The monomer–dimer gas on a three-dimensional net with coordination 2, 4, 5 and 7

The infinite net has sites A, B, C and D in each cell (r₁,r₂,r₃). The bonds are A–A(1,0,0), A–B, A–B(−1,0,0), A–D(0,0,−1), B–B(1,0,0), B–C, B–D, B–D(0,−1,0), C–D and their translates, where a bare letter means cell 0. Dimers cover bonds, no two sharing a site, with activity z = 2. Bound the pressure p = lim (ln Z)/N per site.

Bounds are rounded outwards (lower ones down, upper ones up). Gaps and percentages come from the printed numbers.

By Heilmann–Lieb the matching polynomial's roots are real, with squares x ≤ 4(7 − 1) = 24. So p is the mean of g(x) = ½ ln(1 + 2x), whose derivatives alternate in sign. By Godsil, ⟨xᵏ⟩ counts closed walks of length 2k on the tree of self-avoiding paths.

From A, the paths of 1, 2, … steps number 5, 23, 91, 328, 1194, and the closed walks of 2, 4, … steps 5, 5² + 2×4 + 2×6 + 3 = 48, 5³ + 2×5×23 + 2×4² + 2×6² + 3² + 91 = 559, then 7127 and 95672.
From B, the paths of 1, 2, … steps number 7, 27, 93, 350, 1326, and the closed walks of 2, 4, … steps 7, 7² + 2×4 + 2×6 + 1 + 2×3 = 76, 7³ + 2×7×27 + 2×4² + 2×6² + 1² + 2×3² + 93 = 937, then 12325 and 168648.
From C, the paths of 1, 2, … steps number 2, 9, 40, 158, 581, and the closed walks of 2, 4, … steps 2, 2² + 6 + 3 = 13, 2³ + 2×2×9 + 6² + 3² + 40 = 129, then 1530 and 19787.
From D, the paths of 1, 2, … steps number 4, 17, 72, 264, 955, and the closed walks of 2, 4, … steps 4, 4² + 4 + 2×6 + 1 = 33, 4³ + 2×4×17 + 4² + 2×6² + 1² + 72 = 361, then 4500 and 60051.
With three rings of 3 bonds per cell, the mean first departs from that on the tree of all non-reversing paths at k = 3: 501 − 6×3/4 = 993/2.

For k = 0, 1, …, the moments mₖ = ⟨xᵏ⟩ begin 1, 9/2, 85/2, 993/2, 12741/2, 172079/2, 2400337/2, 34239711/2. The means of (24 − x)xᵏ begin 39/2, 131/2, 1047/2, 11091/2, 133705/2, 1729559/2.

A Gauss, Radau or Lobatto rule replaces the spectrum by a few weighted nodes with the same moments up to order K, fixing none, one or both ends of x's range as nodes. The others are the roots of a polynomial that is orthogonal under the weight which vanishes at those ends. The rule integrates a Hermite interpolant of g, whose remainder has one sign, so rules with a node at 0 give lower bounds and the others upper bounds.
K = 1: Lobatto gives (13/16) g(0) + (3/16) g(24), so p ≥ 0.364.
   Gauss gives g(9/2), so p ≤ 1.152.
K = 2: Radau gives (89/170) g(0) + (81/170) g(85/9), so p ≥ 0.712.
   Radau gives 0.9447 g(131/39) + (89/1610) g(24) ≈ 0.965 + 0.108, so p ≤ 1.073.
K = 3: Lobatto gives 0.4710 g(0) + 0.5120 g(1047/131) + (107/6291) g(24) ≈ 0 + 0.725 + 0.033, so p ≥ 0.758.
   Gauss, from the roots of 89x² − 1221x + 1712, gives 0.7237 g(1.585) + 0.2763 g(12.13) ≈ 0.517 + 0.446, so p ≤ 0.963.
K = 4: Radau, from the roots of 214x² − 3783x + 12117, gives 0.34567 g(0) + 0.46556 g(4.202) + 0.18877 g(13.48) ≈ 0 + 0.522 + 0.314, so p ≥ 0.836.
   Radau, from the roots of 2959x² − 36924x + 44589, gives 0.6844 g(1.355) + 0.3107 g(11.12) + 0.004855 g(24) ≈ 0.449 + 0.489 + 0.009, so p ≤ 0.947.
K = 5: Lobatto, from the roots of 178356x² − 2951539x + 8489427, gives 0.3219 g(0) + 0.46229 g(3.706) + 0.21445 g(12.84) + 0.0013575 g(24) ≈ 0 + 0.492 + 0.352 + 0.003, so p ≥ 0.847.
   Gauss, from the roots of 33508x³ − 729143x² + 3774087x − 2631536, gives 0.5540 g(0.8232) + 0.3059 g(6.701) + 0.1401 g(14.24) ≈ 0.270 + 0.408 + 0.237, so p ≤ 0.915.

Gaps are relative to the last row's midpoint, p ≈ 0.887, and some odd K are skipped.
K | p ≥ | p ≤ | gap/p
6 | 0.868 | 0.910 | 4.7%
7 | 0.872 | 0.898 | 2.9%
8 | 0.879 | 0.896 | 1.9%
10 | 0.8837 | 0.8904 | 0.76%
12 | 0.8854 | 0.8883 | 0.33%
These rules and 12 exact moments took 2 s. The Mayer series begins 9/2 − 85/2 + 662 − 12741 ≈ −12117, with growing terms. Over a range of z, K = 8 gives:
z | p ≥ | p ≤
1/2 | 0.46361 | 0.46432
1 | 0.6563 | 0.6607
2 | 0.879 | 0.896
4 | 1.124 | 1.166
8 | 1.382 | 1.465
20 | 1.735 | 1.890

The covered share of the sites is ρ = ⟨zx/(1 + zx)⟩. Its derivatives in x alternate too, and the rules without the top node are Padé approximants. These are the first few.
ρ ≤ 9z/(2 + 9z) = 0.9000
ρ ≥ 81z/(18 + 170z) ≥ 0.4525
ρ ≤ (801z + 3424z²)/(178 + 2442z + 3424z²) ≤ 0.8156
ρ ≥ (1926z + 15857z²)/(428 + 7566z + 24234z²) ≥ 0.5980
ρ ≤ (301572z + 3714107z² + 5263072z³)/(67016 + 1458286z + 7548174z² + 5263072z³) ≤ 0.7647
K = 12 gives 0.697 ≤ ρ ≤ 0.711. The Bethe approximation, which ignores rings, gives p ≈ 0.8922, and that lies 0.44% of p above the upper bound.